Certified bond orders and charges of quinoxaline in the Hubbard model

The molecule is C₈H₆N₂, with the SMILES c1ccc2nccnc2c1. Its 10 heavy atoms, numbered in that order, have one π orbital each, and the 11 bonds are 1–2–…–10, 1–10 and 4–9. The Hamiltonian is H = −t Σ hᵢⱼ + Σ εᵢnᵢ + U Σ nᵢ↑nᵢ↓, where hᵢⱼ = Σσ (c†ᵢσ cⱼσ + h.c.) hops along a bond. Here t = 1 and U = 2, so energies are in units of t. The site energy εᵢ is −0.5 on nitrogens 5 and 8, and 0 elsewhere.

Consider the lowest state of this finite lattice model with 10 π electrons and total spin S = Sᶻ = 0, or the equal mixture if there are several. We bound its expectation values of 12 local operators X, such as h₁,₁₀, n₅, n₆↑n₆↓ and S₁·S₁₀. A bond's order is ⟨hᵢⱼ⟩/2.

Bounds are rounded outwards (lower ones down, upper ones up). Ratios and percentages come from the printed numbers.

The Hückel levels are −2.414, −1.686, −1.515, −1, −0.764, 0.414, 1, 1.186, 1.550 and 2.229, so 10 free electrons close a shell below a gap of 1.178. Atom by atom, the frontier orbitals are (0.29, −0.29, −0.51, −0.10, 0.33, 0.19, −0.19, −0.33, 0.10, 0.51) at −0.764 and (0.23, 0.23, −0.33, −0.10, 0.47, −0.33, −0.33, 0.47, −0.10, −0.33) at 0.414. A Lanczos vector of spin 0 over 63,504 determinants shows that the lowest singlet has ⟨H⟩ ≤ −10.3921, against −9.7357 for the best determinant found, a correlation energy of 0.6564. So that singlet's ⟨X⟩ lies between the least and greatest values over all moments that obey its ceiling on ⟨H⟩, make ⟨A†B⟩ a positive semidefinite matrix, and have ⟨A†Z⟩ = 0 for Z = Σnᵢ − 10 and the total Sᶻ and S⁺. They are also invariant under spin rotations and the symmetry (1↔2, 3↔10, 4↔9, 5↔8, 6↔7). A and B run over 1, cᵢσ, nᵢ, nᵢ↑nᵢ↓, cᵢ↑cᵢ↓ and the spins Sᵢ and the families below, together with adjoints, spin-rotated images and i ↔ j.

level | added | moments | ⟨H⟩ ≥ | room under the ceiling | room/correlation energy | seconds for all X
1 | nᵢ↓cᵢ↑ on the 10 atoms | 250 | −10.7610 | 0.3689 | 56% | 2.5
2 | Sᶻᵢcⱼ↑ + S⁻ᵢcⱼ↓ on the 11 bonds | 533 | −10.5602 | 0.1681 | 26% | 10
3 | Sᶻᵢcₖ↑ + S⁻ᵢcₖ↓ on the 14 pairs i, k two bonds apart; c†ⱼ↓cᵢ↑cᵢ↓ on the 11 bonds | 1784 | −10.4990 | 0.1069 | 16% | 150
4 | stationarity conditions, ⟨[H, A†B]⟩ = 0, true of any eigenstate, for A and B of the form cᵢ↑ or nᵢ↓cᵢ↑ | 1838 | −10.4898 | 0.0977 | 15% | 180

Each end of each interval on ⟨X⟩ has its own verified certificate.

X | free electrons | level 1 | level 2 | level 3 | level 4 | symmetry-averaged trial state
h₁₂ | 1.203 | [0.37, 1.74] | [0.63, 1.58] | [0.735, 1.489] | [0.902, 1.317] | 1.135
h₁,₁₀ | 1.449 | [0.69, 1.76] | [0.93, 1.66] | [1.039, 1.611] | [1.161, 1.480] | 1.376
h₃₄ | 1.111 | [0.48, 1.54] | [0.66, 1.41] | [0.749, 1.340] | [0.888, 1.186] | 1.049
h₄₅ | 1.098 | [0.48, 1.54] | [0.67, 1.41] | [0.750, 1.338] | [0.890, 1.185] | 1.050
h₄₉ | 1.029 | [0.26, 1.55] | [0.52, 1.40] | [0.635, 1.324] | [0.820, 1.143] | 1.027
h₁,₁₀ − h₄₉ | 0.420 | [−0.43, 1.11] | [−0.16, 0.85] | [−0.038, 0.745] | [0.131, 0.555] | 0.349
n₅ | 1.151 | [0.83, 1.37] | [0.91, 1.27] | [0.951, 1.231] | [1.049, 1.134] | 1.091
n₆ | 0.903 | [0.70, 1.21] | [0.77, 1.13] | [0.812, 1.088] | [0.895, 1.007] | 0.948
n₅↑n₅↓ | 0.331 | [0.04, 0.41] | [0.10, 0.35] | [0.129, 0.321] | [0.165, 0.265] | 0.228
n₆↑n₆↓ | 0.204 | [0.02, 0.32] | [0.059, 0.259] | [0.077, 0.237] | [0.105, 0.194] | 0.157
S₁·S₁₀ | −0.197 | [−0.64, 0.64] | [−0.46, −0.11] | [−0.416, −0.157] | [−0.374, −0.198] | −0.288
S₄·S₉ | −0.099 | [−0.63, 0.63] | [−0.34, 0.02] | [−0.279, −0.016] | [−0.251, −0.041] | −0.146

Level 4 proves that bond 1–10 has a higher order than 4–9, that the interaction lowers ⟨n₆↑n₆↓⟩, that the interaction lowers ⟨S₁·S₁₀⟩ and that atom 5 has a negative π charge. No level proves that atom 6 has a positive π charge, as in the trial state. Subtracting level 4's intervals of h₁,₁₀ and h₄₉ would give [0.018, 0.660], 1.51 times as wide as bounding the difference itself. Stationarity narrows the intervals by 20% for S₄·S₉ up to 70% for n₅.

A worse trial state raises the ceiling. At level 3 the interval for h₄₉ then grows like this:

ceiling raised by | room | interval | width/√room
0 | 0.1069 | [0.635, 1.324] | 2.1
0.1 | 0.2069 | [0.486, 1.438] | 2.1
0.3 | 0.4069 | [0.268, 1.587] | 2.1
2 | 2.1069 | [−0.749, 1.983] | 1.9

From the first row to the third, the width goes as the room to the power 0.49, near the ½ expected if the least energy at fixed ⟨X⟩ is quadratic in ⟨X⟩.